Pair binding on a six-site cluster with nine bonds in the repulsive Hubbard model, over a range of U

The six sites have one orbital each, and the nine bonds are 1–2–3–4–5–6, 1–4, 1–5, 2–5 and 3–5. The Hamiltonian is H = −t Σ hᵢⱼ + U Σ nᵢ↑nᵢ↓, where hᵢⱼ = Σσ (c†ᵢσ cⱼσ + h.c.) hops along a bond. Here t = 1, so energies are in units of t.

E(N) is the lowest energy of this finite model with N electrons, and Δ = E(8) + E(6) − 2E(7) is negative when a pair binds. What is its sign throughout 1 ≤ U ≤ 3?

Lower bounds are rounded down, intervals where Δ's sign is proved are rounded inwards, and those that contain a change of sign outwards. Percentages come from the printed intervals.

The one-electron levels are −3.323, −0.358, 0 (twice), 1.681 and 2, so seven free electrons leave an open shell, with three in the two orbitals at 0. Values on a grid prove nothing in between, but each E is a minimum of functions linear in U, and so is concave. It therefore lies above the chord through any two lower bounds, between their points, and below the straight line ⟨H(U)⟩ of any one trial state, whose slope is that state's number of doubly occupied sites. The lower bounds below come from verified Cholesky factorizations (the numbers of multiplets are 400 for N = 6, 300 for N = 7 and 225 for N = 8; 0.5 s in all), and the lines from the lowest state at each point, rounded upwards.

U | E(6) ≥ | line above E(6) | E(7) ≥ | line above E(7) | E(8) ≥ | line above E(8)
1 | −6.1301 | −7.2454 + 1.1154U | −5.4050 | −7.2614 + 1.8566U | −4.6891 | −7.2776 + 2.5886U
1.2 | −5.9116 | −7.1946 + 1.0693U | −5.0379 | −7.216 + 1.8153U | −4.1747 | −7.2424 + 2.5566U
1.5 | −5.6011 | −7.1027 + 1.0011U | −4.5026 | −7.1326 + 1.7534U | −3.4147 | −7.1805 + 2.5107U
1.8 | −5.3108 | −6.9935 + 0.9349U | −3.9857 | −7.0322 + 1.6926U | −2.6680 | −7.1097 + 2.4677U
2 | −5.1281 | −6.9122 + 0.8921U | −3.6512 | −6.9571 + 1.653U | −2.1772 | −7.0585 + 2.4408U
2.2 | −4.9539 | −6.8251 + 0.8507U | −3.3245 | −6.8763 + 1.6146U | −1.6916 | −7.0049 + 2.4152U
2.5 | −4.7077 | −6.6855 + 0.7912U | −2.8485 | −6.7468 + 1.5594U | −0.9725 | −6.9211 + 2.3795U
3 | −4.3353 | −6.4356 + 0.7002U | −2.0901 | −6.517 + 1.4757U | 0.2038 | −6.7768 + 2.3269U

The lines above E(7) from U = 2.5 and 3 meet at U ≈ 2.74552, at a height of −2.4654. The rival chord, under the mean of E(6) and E(8), is at −2.4599 there and clears both ends too, so Δ > 0 on that whole interval. Between U = 2 and 2.2, the chord under E(7) minus the line −6.98535 + 1.66645U above the mean of E(6) and E(8) goes from 0.00125 to −0.00534, which gives Δ < 0 from 2 up to 2.03. Between U = 2.2 and 2, the chord under the mean of E(6) and E(8) minus the line −6.8763 + 1.6146U above E(7) goes from 0.00143 to −0.00555, which gives Δ > 0 from 2.2 down to 2.16. The points were chosen one at a time, each near the middle of a long stretch that was still open. Using every interval's chords and the lines from its two ends, they decide this much:

point added | proved | share of the range left open
1 and 3 | Δ < 0 on (1, 1.02); Δ > 0 on (2.88, 3) | 93%
2 | Δ < 0 on (1, 1.04) and (1.99, 2.01); Δ > 0 on (2.79, 3) | 87%
1.5 | Δ < 0 on (1, 1.09), (1.4, 1.59) and (1.97, 2.01); Δ > 0 on (2.79, 3) | 74%
2.5 | Δ < 0 on (1, 1.09), (1.4, 1.59) and (1.97, 2.02); Δ > 0 on (2.38, 3) | 53%
1.8 | Δ < 0 on (1, 1.09) and (1.4, 2.02); Δ > 0 on (2.38, 3) | 34%
2.2 | Δ < 0 on (1, 1.09) and (1.4, 2.03); Δ > 0 on (2.16, 3) | 22%
1.2 | Δ < 0 on (1, 2.03); Δ > 0 on (2.16, 3) | 6.5%

Δ changes sign somewhere in 2.03 ≤ U ≤ 2.16. Repulsion alone thus binds a pair here: at U = 1.5, two copies of the cluster gain at least 0.0103 (in units of t) by holding 6 and 8 electrons instead of 7 each.